Ground-state energy in 10 dimensions of matter with the Gaussian core exp(−3r²)

Identical classical particles lie in 10 dimensions at mean density 1, with the pair energy v(r) = exp(−3r²). Bound e₀, the infimum of the energy per particle e over all periodic configurations, with any cell and any number of particles in it.

Bounds are rounded outwards (lower ones down, upper ones up). Gaps come from the printed bounds.

Write v = s + w with s ≥ 0 and ŵ ≥ 0. This Gaussian has v̂(0) = (π/3)⁵ = 1.259, more than v(0) = 1, so take w = v and s = 0. Poisson summation gives
e = b + ½ Σ n s(r) + ½ Σ m ŵ(k),
where n is the mean number of partners at distance r, m ≥ 0 is the Bragg intensity at |k| > 0 (1 for each reciprocal vector of a lattice), and transforms use exp(−2πik·x). Both sums are nonnegative, as in Onsager's argument, so e₀ ≥ b = [ŵ(0) − w(0)]/2 ≈ (1.25934 − 1)/2, which rounds down to 0.12967.

Crystals, with the nonzero sum taken over all shells and its tail bounded:
crystal | first two r (n) | first two k (m) | ½ Σ m ŵ | e, at most
D₁₀⁺ | 1.414 (180), 1.581 (512) | 1.414 (180), 1.581 (512) | 0.2491 | 0.3788
D₁₀* | 1.072 (20), 1.516 (180) | 1.32 (180), 1.866 (3380) | 0.3917 | 0.5214
D₁₀ | 1.32 (180), 1.866 (3380) | 1.072 (20), 1.516 (180) | 0.4058 | 0.5355
A₁₀* | 1.075 (22), 1.442 (110) | 1.254 (110), 1.774 (1980) | 0.43194 | 0.5617
A₁₀ | 1.254 (110), 1.774 (1980) | 1.075 (22), 1.442 (110) | 0.4426 | 0.5723
ℤ¹⁰ | 1 (20), 1.414 (180) | 1 (20), 1.414 (180) | 0.662333 | 0.7921

The sums can't both be small. For any radial Schwartz function g, Σ n g(r) − Σ m ĝ(k) = ĝ(0) − g(0), so g ≤ s and ĝ ≥ −ŵ give Cohn and Kumar's bound e₀ ≥ b + [ĝ(0) − g(0)]/2. One shell, the same in r and k, satisfies this identity for every cubic in x = πr² times e⁻ˣ if 2x² − 21x + 42 = 0 and n = m = eˣ/((2/5)x − 1). The larger root is x = 7.812, so r = 1.5769 and n = 1162. A cubic can thus gain at most (1162/2)(0 + 0.0003527), which rounds up to 0.205. With x = πr² and y = πk², the transform takes x, x², x³ times e⁻ˣ to 5 − y, 30 − 12y + y², 210 − 126y + 21y² − y³ times e⁻ʸ. So
g = (−0.668 + 0.019x + 0.0271x² − 0.00239x³) e⁻ˣ has
ĝ = (−0.2619 − 0.04306y − 0.02309y² + 0.00239y³) e⁻ʸ.
Interval arithmetic proves both inequalities for this pair, which gains 0.20305: e₀ ≥ 0.332.

Optimized polynomials, verified in the same way. Gaps are relative to the correlation energy, 0.2509, by which the upper bound undercuts the 0.6297 of uncorrelated particles. The shells (uncertified) are the first with a weight over 0.001 in the relaxed optimum, the cheapest n, m ≥ 0 that obey Poisson's formula to that degree. No configuration need have them.
degree | r (n) | k (m) | lower bound | gap | seconds
3 | 1.577 (1162) | 1.577 (1162) | 0.3346 | 18% | 0.03
7 | 1.521 (723), 2.152 (1.64×10⁴) | 1.521 (723), 2.152 (1.64×10⁴) | 0.3575 | 8.5% | 0.05
11 | 1.509 (649), 2.086 (10338) | 1.509 (649), 2.086 (10338) | 0.3620 | 6.7% | 0.06
19 | 1.505 (626), 2.062 (8640) | 1.505 (626), 2.062 (8640) | 0.3634 | 6.1% | 0.09
31 | 1.504 (624), 2.06 (8465) | 1.504 (624), 2.06 (8465) | 0.3636 | 6.1% | 0.1
So 0.3636 ≤ e₀ ≤ 0.3788.

On the D₁₀⁺ crystal, the slack n (s − g)/2 or m (ŵ + ĝ)/2 of the last g is shared as 29.7% at r = 1.414, 14.1% at r = 1.581, 2.2% at r = 2, 32.8% at k = 1.414, 15.1% at k = 1.581, 2.3% at k = 2 and 3.8% farther out.